Bottom of the lowest band, from local energies, in a body-centred tetragonal lattice with space group I4₁cd

A particle in the infinite continuum has H = −∇² + V, where

V = −8 C₁ + 6 C₂
C₁ = cos x cos y cos 2z
C₂ = sin 2x sin y sin z + sin x sin 2y cos z

The coordinates are the phases bᵢ·r of the conventional cell's reciprocal basis, so ∇² = ∂x² + ∂y² + 0.75∂z², with energies in units of ħ²b₁²/2m. Reciprocal vectors G = (h, j, l) have integer entries with h + j + l even, and |G|² = h² + j² + 0.75l². Bound the least energy E₀, which is measured from V's mean.

Bounds are rounded outwards (lower ones down, upper ones up). Percentages come from the printed numbers.

Term by term V ≥ −(8×1 + 6×2) = −20, and subdividing the cell proves V ≥ v = −8.9. To improve on E₀ ≥ −8.9, write H = (∇ + ∇S)†·(∇ + ∇S) + ε, with S real and periodic. Here ε = V + ∇²S − |∇S|² is the local energy of exp(−S). The first term is nonnegative and annihilates exp(−S), so min ε ≤ E₀ ≤ max ε (Barta).

Build S from C₁ and C₂. Each symmetrized wave C below has −∇²C = tC, so its coefficient in ∇Cᵢ·∇Cⱼ is that in CᵢCⱼ times (tᵢ + tⱼ − t)/2.

wave | t | size at most
C₁ | 5 | 1
C₂ | 5.75 | 2
C₃ = cos 2x + cos 2y | 4 | 2
C₄ = cos x cos y sin 2z | 5 | 1
C₅ = sin 2x sin y cos z − sin x sin 2y sin z | 5.75 | 2
C₆ = cos 2x cos 2z − cos 2y cos 2z | 7 | 2
C₇ = cos 2x cos 2y | 8 | 1
C₈ = sin 2x sin y cos 3z + sin x sin 2y sin 3z | 11.75 | 2
C₉ = cos 4z | 12 | 1
C₁₀ = cos 3x cos y sin 2z + cos x cos 3y sin 2z | 13 | 2
C₁₁ = sin 3x sin 2y sin z − sin 2x sin 3y cos z | 13.75 | 2
C₁₂ = cos 4x + cos 4y | 16 | 2
C₁₃ = cos 2x cos 4z + cos 2y cos 4z | 16 | 2
C₁₄ = cos 4x cos 2z − cos 4y cos 2z | 19 | 2
C₁₅ = sin 3x sin 2y sin 3z + sin 2x sin 3y cos 3z | 19.75 | 2
C₁₆ = cos 4x cos 2y + cos 2x cos 4y | 20 | 2
C₁₇ = cos 2x cos 2y cos 4z | 20 | 1
C₁₈ = cos 3x cos 3y sin 2z | 21 | 1
C₁₉ = cos 4x cos 2y cos 2z − cos 2x cos 4y cos 2z | 23 | 2

C₁² = 1/8 + (1/8) C₃ + (1/8) C₇ + (1/8) C₉ + (1/8) C₁₃ + (1/8) C₁₇, so |∇C₁|² = 5/8 + (3/8) C₃ + (1/8) C₇ − (1/8) C₉ − (3/8) C₁₃ − (5/8) C₁₇
C₁C₂ = (1/8) C₅ + (1/8) C₈ − (1/8) C₁₁ + (1/8) C₁₅, so ∇C₁·∇C₂ = (5/16) C₅ − (1/16) C₈ + (3/16) C₁₁ − (9/16) C₁₅
C₂² = 1/4 − (1/8) C₃ + (1/4) C₄ − (1/8) C₆ − (1/4) C₁₀ − (1/8) C₁₂ + (1/8) C₁₄ + (1/8) C₁₆ + (1/4) C₁₈ − (1/8) C₁₉, so |∇C₂|² = 23/16 − (15/32) C₃ + (13/16) C₄ − (9/32) C₆ + (3/16) C₁₀ + (9/32) C₁₂ − (15/32) C₁₄ − (17/32) C₁₆ − (19/16) C₁₈ + (23/32) C₁₉

For S = s₁C₁ + s₂C₂, ε has mean −0.625 s₁² − 1.4375 s₂², and its terms include C₁ times −8 − 5 s₁ and C₂ times 6 − 5.75 s₂.

The coefficients −1.6 and 24/23 would make ∇²S cancel V. Tuned for a term-by-term estimate, S = −0.58 C₁ + 0.52 C₂ gives
ε = −0.59895 − 5.1 C₁ + 3.01 C₂ + 0.0006 C₃ − 0.2197 C₄ + 0.1885 C₅ + 0.07605 C₆ − 0.04205 C₇ − 0.0377 C₈ + 0.04205 C₉ − 0.0507 C₁₀ + 0.1131 C₁₁ − 0.07605 C₁₂ + 0.12615 C₁₃ + 0.12675 C₁₄ − 0.3393 C₁₅ + 0.14365 C₁₆ + 0.21025 C₁₇ + 0.3211 C₁₈ − 0.19435 C₁₉.
The waves add up to at most 14.901 in size, so E₀ ≥ −15.50, which is no better than v.

Tuned for the true minimum, S = −0.93 C₁ + 0.65 C₂ gives
ε = −1.14790625 − 3.35 C₁ + 2.2625 C₂ − 0.126290625 C₃ − 0.34328125 C₄ + 0.3778125 C₅ + 0.118828125 C₆ − 0.1081125 C₇ − 0.0755625 C₈ + 0.1081125 C₉ − 0.07921875 C₁₀ + 0.2266875 C₁₁ − 0.118828125 C₁₂ + 0.3243375 C₁₃ + 0.198046875 C₁₄ − 0.6800625 C₁₅ + 0.224453125 C₁₆ + 0.5405625 C₁₇ + 0.50171875 C₁₈ − 0.303671875 C₁₉.
Subdivision proves −3.91 ≤ ε ≤ 3.6 everywhere.

Since min ε is concave in S, it can be maximized numerically, and then proved by subdivision. The listed waves join S in order of their terms' sizes in the last ε above. The shortfall is measured from the upper end of −2.660 ≤ E₀ ≤ −2.659, which Ritz's method and a Schur complement give in 513 fully symmetric functions (the ground state is positive, so it has that symmetry).

waves in S | rounded coefficients of C₁, C₂ | E₀ ≥ | relative shortfall | time
C₁ and C₂ | −0.93, 0.65 | −3.91 | 47% | 1.1 s
+ C₅, C₁₅ | −0.92, 0.62 | −3.88 | 46% | 3.2 s
+ C₁₃, C₁₇, C₁₉ | −1.2, 0.66 | −3.59 | 35% | 0.7 s
+ C₄, C₁₁, C₁₄, C₁₆, C₁₈ | −1.2, 0.74 | −3.29 | 24% | 0.7 s
+ C₃, C₆, C₇, C₈, C₉, C₁₀, C₁₂ | −1.2, 0.76 | −3.06 | 15% | 0.8 s
+ 19 more from the previous row's ε | −1.3, 0.79 | −2.94 | 11% | 1.7 s

Add one wave to C₁ and C₂ and optimize again, for six of the 17 others. C₁₃ with a rounded coefficient of 0.027 gives E₀ ≥ −3.74 (removing 14% of the shortfall). C₅, C₁₅, C₁₇, C₁₈ and C₁₉ each remove little or nothing.

Second-order perturbation theory gives −8²×(1/8)/5 − 6²×(1/4)/5.75 ≈ −3.165, which is provably too low, by about 19% of |E₀|.